Ground-state phase diagram of the 3-state Potts model on the stuffed kagome lattice

The infinite stuffed kagome lattice consists of the integer points (x, y), of type A where x and y are both even and B elsewhere, with metric R² = x² + xy + y². Each site has one of 3 colours s, and H = Σ J δ(sᵢ, sⱼ), counting each pair once, with couplings labelled by symmetry class.

class | R² | example | pairs per site
1 | 1 | (0,0) to (1,0), A–B | 3/2
1′ | 1 | (1,0) to (0,1), B–B | 3/2
2′ | 3 | (−1,0) to (0,1), B–B | 3/2

Bound the ground-state energy per site, E₀, for all real J₁, J₁′ and J₂′.

With spatial averages P = ⟨δ(sᵢ, sⱼ)⟩, the energy per site is E = (3/2)J₁P₁ + (3/2)J₁′P₁′ + (3/2)J₂′P₂′. An inequality that holds in every state of a small cluster can be averaged over all the cluster's symmetry images. That makes it a linear constraint on these moments in any configuration, periodic or not. Below, a, b, c, … are the values on a cluster's sites, in order, and brackets give the classes of their pairs.

On the triangle a (−1,0), b (0,0), c (0,1) [ab, bc in class 1; ac in 2′], weights 1, −1, 1 give ⟨Σ N²⟩ = 3 − 4P₁ + 2P₂′ ≥ 1, or L₁ = 1 − 2P₁ + P₂′ ≥ 0. Here N is the total weight of the sites of one colour, and 3 integers with a given sum have the least Σ N² when as equal as possible.
On the equilateral triangle a (0,0), b (1,0), c (0,1) [ab, ac in 1; bc in 1′], weights −1, 1, 1 give ⟨Σ N²⟩ = 3 − 4P₁ + 2P₁′ ≥ 1, or L₂ = 1 − 2P₁ + P₁′ ≥ 0.
On (1,0), (−1,1), (0,1) [ac, bc in 1′; ab in 2′], weights 1, 1, −1 give ⟨Σ N²⟩ = 3 − 4P₁′ + 2P₂′ ≥ 1, or L₃ = 1 − 2P₁′ + P₂′ ≥ 0.
On the centred triangle a (1,−1), b (−1,0), c (0,0), d (0,1) [ac, bc, cd in 1; ab, ad, bd in 2′], unit weights give ⟨Σ N²⟩ = 4 + 6P₁ + 6P₂′ ≥ 4+1+1, or L₄ = −1 + 3P₁ + 3P₂′ ≥ 0.
On the rhombus a (0,0), b (1,0), c (−1,1), d (0,1) [ab, ac, ad in 1; bd, cd in 1′; bc in 2′], unit weights give ⟨Σ N²⟩ = 4 + 6P₁ + 4P₁′ + 2P₂′ ≥ 4+1+1, or L₅ = −1 + 3P₁ + 2P₁′ + P₂′ ≥ 0.
On the sites of L₄, weights 1, 1, −1, 1 give ⟨Σ N²⟩ = 4 − 6P₁ + 6P₂′ ≥ 1+1, or L₆ = 1 − 3P₁ + 3P₂′ ≥ 0.
On the centred hexagon a (0,−1), b (1,−1), c (−1,0), d (0,0), e (1,0), f (−1,1), g (0,1), with [ab] for δ(a, b), add these lines, whose means follow the arrows:
  −4([ad] + [bd] + [cd] + [de] + [df] + [dg]) → −24P₁
  3([ab] + [ac] + [be] + [cf] + [eg] + [fg]) → 18P₁′
  [ae] + [af] + [bc] + [bg] + [cg] + [ef] → 6P₂′
Over 3⁷ states the least sum is −8, so L₇ = 4 − 12P₁ + 9P₁′ + 3P₂′ ≥ 0.

These, with the obvious P₁ ≥ 0, P₁′ ≥ 0 and 1 − P₂′ ≥ 0, enclose a polytope with 11 vertices. As E is linear, its least value at a vertex bounds E₀ from below.

vertex | k with Lₖ = 0 | P₁ | P₁′ | P₂′ | E
I | 1, 2, 3 | 1 | 1 | 1 | (3J₁ + 3J₁′ + 3J₂′)/2
II | 1, 2, 6, 7 | 2/3 | 1/3 | 1/3 | (2J₁ + J₁′ + J₂′)/2
III | 4, 5, 6, 7 | 1/3 | 0 | 0 | J₁/2
IV | 3 | 0 | 1 | 1 | (3J₁′ + 3J₂′)/2
V | 4, 5 | 0 | 1/3 | 1/3 | (J₁′ + J₂′)/2
VI | 1, 3, 6 | 2/3 | 2/3 | 1/3 | (2J₁ + 2J₁′ + J₂′)/2
VII | 3, 4 | 0 | 2/3 | 1/3 | (2J₁′ + J₂′)/2
VIII | 2 | 1/2 | 0 | 1 | (3J₁ + 6J₂′)/4
IX | 3, 4, 6 | 1/3 | 1/2 | 0 | (2J₁ + 3J₁′)/4
X | 5 | 0 | 0 | 1 | 3J₂′/2
XI | 2, 7 | 1/2 | 0 | 2/3 | (3J₁ + 4J₂′)/4

Periodic structures realize these:
I: colour 1 everywhere.
II: colour 1 at (0,1); otherwise colour 2, with periods (2,0), (0,2) (4-site cell).
III: colour 1 at (0,1); colour 2 at (1,1); otherwise colour 3, with periods (2,0), (0,2) (4-site cell).
IV: colour 1 on type A and colour 2 on type B.
V: colour 1 at (0,0); colour 2 at (1,1); otherwise colour 3, with periods (2,0), (0,2) (4-site cell).
VI: colour 1 where y ≡ 0, 1 mod 4; otherwise colour 2 (8-site cell).
VII: colour 1 at (0,0), (0,2); colour 2 at (1,0), (0,1), (1,1); otherwise colour 3, with periods (2,0), (−2,4) (8-site cell).
VIII: colour 1 at (0,1), (3,1), (1,2); colour 2 at (0,0), (1,0), (2,1), (1,3); otherwise colour 3, with periods (2,2), (−2,4) (12-site √3×√3 cell).
IX: colour 1 at (1,2), (0,3), (1,3); colour 2 at (0,0), (3,0), (2,1), (3,1); otherwise colour 3, with periods (2,2), (−2,4) (12-site √3×√3 cell).
X: colour 1 where x − y ≡ 0 mod 3; colour 2 for 2; otherwise colour 3 (12-site √3×√3 cell).
XI: colour 1 at (3,0), (0,1), (1,2), (0,5); colour 2 at (0,0), (1,0), (2,0), (2,1), (1,3), (1,5); otherwise colour 3, with periods (2,2), (4,−4) (16-site cell).

As all 11 are realized, the bound is always exact. A realized vertex is a ground state wherever no adjacent vertex (in brackets) is lower, for example:
V: J₁ ≥ J₁′ + J₂′ (III), J₁′ ≥ 0 (VII), 2J₂′ ≥ J₁′ (X).
VI: J₁ + J₁′ + 2J₂′ ≥ 0 (I), J₁′ ≤ 0 (II), 2J₁ + J₁′ + 2J₂′ ≤ 0 (IX).
VII: J₁′ + 2J₂′ ≥ 0 (IV), J₁′ ≤ 0 (V), 2J₁ ≥ J₁′ + 2J₂′ (IX).
VIII: J₁ + 2J₁′ ≥ 0 (I), J₁ ≤ 0 (X), J₂′ ≤ 0 (XI).
IX: J₁′ ≤ 0 (III), 2J₁ + J₁′ + 2J₂′ ≥ 0 (VI), J₁′ + 2J₂′ ≥ 2J₁ (VII).
X: J₁ ≥ 3J₂′ (III), J₁′ ≥ 0 (IV), J₁′ ≥ 2J₂′ (V), J₁ ≥ 0 (VIII).
XI: J₁ + 2J₁′ ≥ 2J₂′ (II), J₁ + 4J₂′ ≤ 0 (III), J₂′ ≥ 0 (VIII).

The last table starts from the box in which each moment has its own range, and admits the Lₖ by cluster size. It counts the region's vertices and those that a structure realizes. The searches whose results were kept took 0.2 s.

inequalities | vertices | realized | relative volume
none | 8 | 3 | 2.28
up to 3 sites | 8 | 4 | 1.14
up to 4 sites | 11 | 10 | 1.01
up to 7 sites | 11 | 11 | 1.00